Proving the ground-state spin of a linear bridge between formally t₂g⁴ and t₂g⁵ ions as the hopping varies

The cluster has eight orbitals and 13 electrons, with model parameters in eV:
- ions A and B: orbitals xz, yz and xy at ε = −8; U = 4, J = 0.8
- ligand L: orbitals x and y at ε = −6; U = 4, J = 1.2
Each atom has Σ εᵢnᵢ + U Σ nᵢ↑nᵢ↓, plus Kanamori's (U − 5J/2)nᵢnⱼ − 2J Sᵢ·Sⱼ + J(c†ᵢ↑c†ᵢ↓cⱼ↓cⱼ↑ + h.c.) for each pair of its orbitals. The hopping −t Σσ (c†ᵢσ cⱼσ + h.c.) has t = 0.5 for A(xz)–L(x), A(yz)–L(y), B(xz)–L(x) and B(yz)–L(y).

Let H(λ) be this Hamiltonian with every hopping multiplied by λ. E(S) is the finite model's lowest energy with 13 electrons and total spin S. Which spin is lowest at each point of 1.2 ≤ λ ≤ 2.4?

Lower bounds are rounded down, intervals where the spin is proved are rounded inwards, and those that contain a crossing outwards. Percentages come from the printed intervals.

Values on a grid prove nothing in between, but each E is a minimum of functions linear in λ, and so is concave. It therefore lies above the chord through any two lower bounds, between their points, and below the straight line ⟨H(λ)⟩ of any one trial state, whose slope is that state's hopping energy per unit λ. The lower bounds below come from verified Cholesky factorizations (the numbers of multiplets are 168 for S = 1/2 and 56 for S = 3/2; 0.1 s in all), and the lines from the lowest state at each point, rounded upwards.

λ | E(1/2) ≥ | line above E(1/2) | E(3/2) ≥ | line above E(3/2)
1.2 | −46.8529 | −45.9683 − 0.737λ | −46.8849 | −46.0026 − 0.7351λ
1.5 | −47.0986 | −45.7501 − 0.8989λ | −47.1229 | −45.8525 − 0.8468λ
1.8 | −47.3908 | −45.507 − 1.0465λ | −47.3908 | −45.7064 − 0.9357λ
2.4 | −48.0956 | −44.9961 − 1.2914λ | −47.9935 | −45.4394 − 1.0641λ

The lines above E(3/2) from λ = 1.2 and 1.5 meet at λ ≈ 1.3438, at a height of −46.9904. The rival chord, under E(1/2), is at −46.9707 there and clears both ends too, so S = 3/2 on that whole interval. The points were chosen one at a time, each near the middle of a long stretch that was still open. Using every interval's chords and the lines from its two ends, they decide this much:

point added | proved | share of the range left open
1.2 and 2.4 | S = 3/2 on (1.2, 1.3); S = 1/2 on (2.13, 2.4) | 69%
1.8 | S = 3/2 on (1.2, 1.39); S = 1/2 on (1.81, 2.4) | 35%
1.5 | S = 3/2 on (1.2, 1.796); S = 1/2 on (1.803, 2.4) | 0.58%

The quartet and the doublet cross somewhere in 1.796 ≤ λ ≤ 1.803. At λ = 1.8 their lines' slopes are −0.9357 and −1.0465, so raising λ favours the doublet.